Bounds on the magnetization of the Hubbard model on a branched chain with five sites per cell at n = 2/5

Spin-½ electrons move on an infinite one-dimensional lattice with sites A, B, C, D and E in each cell. Each cell's bonds, with the far end's cell offset in brackets, are of four types:
  α: A–D
  β: B–C, C–E
  γ: C–D
  δ: B–E(1)
Coordination numbers are 1 for A, 2 for B, D and E, and 3 for C.

  H = −Σ_bonds t T_ij + Σ_sites U d_i,

with T_ij = Σ_σ (c†_iσ c_jσ + h.c.), n_i = n_i↑ + n_i↓ and d_i = n_i↑ n_i↓. Here t = 1 and U = 8. There are n = 2/5 electrons per site, or 2 per cell. Let m be twice the total Sᶻ per site, and e(m) the lowest energy per site at that m. How large can m be in a ground state, with and without a field term −b m?

Bounds are rounded outwards (lower ones down, upper ones up), and the lines' intercepts down. Percentages come from the printed numbers, and the percentage of saturation is rounded up.

Lower bounds come from Anderson's argument. In a symmetry-averaged state equivalent terms have equal means, so one cell of H − μ Σ n_i − 2bSᶻ has the same mean as any cluster operator h with the same total coefficient for each type of term. That mean is at least the lowest level of h over all particle numbers, or the sum of these if several clusters share h. The equivalent sites are B ~ E. The coefficients are optimized on the sites A0 B0 C0 D0 (I) and B0 C0 C1 E1 (II), and then on B0 A1 B1 C1 D1 E1 E2, in 2 s a point. Sites are named by position, so B1 is site B of cell 1. Upper bounds are from matrix-product states of bond dimension up to 56. The gap between the two is given relative to the energy 0.6443 that the lowest trial state gains over uncorrelated sites, filled at random so as to minimize just the on-site terms. These have energy 0.

At m = 2/15, with sites numbered from 1 as listed, the coefficients on four sites, at μ = −1.04 and b = 0.19, round to
  h on I = −T_14 − 0.79 T_23 − T_34 + 8 d_1 + 3.15 d_2 + 5.79 d_3 + 8 d_4 + 1.04 n_1 + 0.37 n_2 + 0.45 n_3 + 1.04 n_4 − 0.38 Sᶻ_1 − 0.38 Sᶻ_2 − 0.02 Sᶻ_3 − 0.38 Sᶻ_4.
  h on II = −1.21(T_12 + T_34)/2 − T_14 + 12.85(d_1 + d_4)/2 + 2.21(d_2 + d_3)/2 + 1.71(n_1 + n_4)/2 + 0.59(n_2 + n_3)/2 − 0.38(Sᶻ_1 + Sᶻ_4)/2 − 0.36(Sᶻ_2 + Sᶻ_3)/2.
With 0, 1, 2, … electrons the lowest levels are about 0.00, −0.936, −0.935, −0.37, 1.55, 5.31, 11.83, 20.38, 30.74 on I; 0.00, −0.662, −0.665, −0.37, 0.56, 2.23, 4.40, 11.23, 19.66 on II. The proved minima give e ≥ [−0.9356 − 0.6648 − 1.04 × 2 + 0.19 × 2/3]/5 ≥ −0.7108. A separate certificate, not shown, has less rounded coefficients, and its own minima over all particle numbers give −0.7096.

At m = 4/15, the coefficients on four sites, at μ = −1 and b = 0.2, round to
  h on I = −T_14 − 0.78 T_23 − T_34 + 8 d_1 + 2.63 d_2 + 5.8 d_3 + 8 d_4 + n_1 + 0.41 n_2 + 0.39 n_3 + n_4 − 0.4 Sᶻ_1 − 0.36 Sᶻ_2 − 0.06 Sᶻ_3 − 0.4 Sᶻ_4.
  h on II = −1.22(T_12 + T_34)/2 − T_14 + 13.37(d_1 + d_4)/2 + 2.2(d_2 + d_3)/2 + 1.59(n_1 + n_4)/2 + 0.61(n_2 + n_3)/2 − 0.44(Sᶻ_1 + Sᶻ_4)/2 − 0.34(Sᶻ_2 + Sᶻ_3)/2.
The levels are about 0.00, −0.973, −0.975, −0.44, 1.42, 4.74, 11.20, 19.70, 30.03 on I; 0.00, −0.714, −0.714, −0.41, 0.50, 2.15, 4.33, 11.33, 19.97 on II. The proved minima give e ≥ [−0.9755 − 0.7144 − 1 × 2 + 0.2 × 4/3]/5 ≥ −0.6847. A separate certificate with less rounded coefficients gives −0.6840.

The table's other lower bounds, including all those on 7 sites, come from separate certificates that are not shown. Unless stated otherwise, what follows uses the better lower bound in each row. Full polarization is m = 2/5. Each certificate holds at every m, as a line of slope b below e(m).
m | lower bound, 4 sites | lower bound, 7 sites | upper bound | gap | the better bound's line
0 | −0.7225 | −0.6596 | −0.6443 | 2.4% | −0.6596
2/15 | −0.7096 | −0.6526 | −0.6297 | 3.6% | −0.6633 + 0.08m
1/5 | −0.6970 | −0.6434 | −0.6225 | 3.2% | −0.6742 + 0.154m
4/15 | −0.6840 | −0.6330 | −0.6137 | 3.0% | −0.6749 + 0.157m
2/5 | −0.6571 | −0.6082 | −0.5947 | 2.1% | –
At full polarization any large enough b will do, so no line is listed.

Without a field, no line may lie above a trial energy at the ground state's m. Here the state with m = 0 reaches −0.6443, so m ≤ (−0.6443 + 0.6742)/0.154 ≤ 0.20. That is 50% of saturation at most. By convexity and spin reversal e(0) is the minimum, so full polarization costs at least −0.6082 + 0.6443 = 0.0361 and at most −0.5947 + 0.6596 = 0.0649 per site. To beat the state with m = 0, saturation needs b ≥ (−0.6082 + 0.6443)/0.4 ≥ 0.090.

In a field, m minimizes e − bm. A line a + sm and a trial value Φ of e − bm then require a + (s − b)m ≤ Φ.
  At b = 0.04 the state with m = 0 reaches −0.6443, so m ≤ (−0.6443 + 0.6749)/(0.157 − 0.04) ≤ 0.27.
  At b = 0.06 the state with m = 0 reaches −0.6443, so m ≤ (−0.6443 + 0.6749)/(0.157 − 0.06) ≤ 0.32.
  At b = 0.1 or 0.12 the table's lines give no useful limit on m.

Convexity also brackets the field that holds a given m between chords (lower limits under 0.01 are left out):
  m = 2/15: b ≤ (−0.5947 + 0.6526)/(4/15) ≤ 0.22
  m = 1/5: b ≤ (−0.5947 + 0.6434)/0.2 ≤ 0.25
  m = 4/15: b ≥ (−0.6330 + 0.6443)/(4/15) ≥ 0.04 and b ≤ (−0.5947 + 0.6330)/(2/15) ≤ 0.29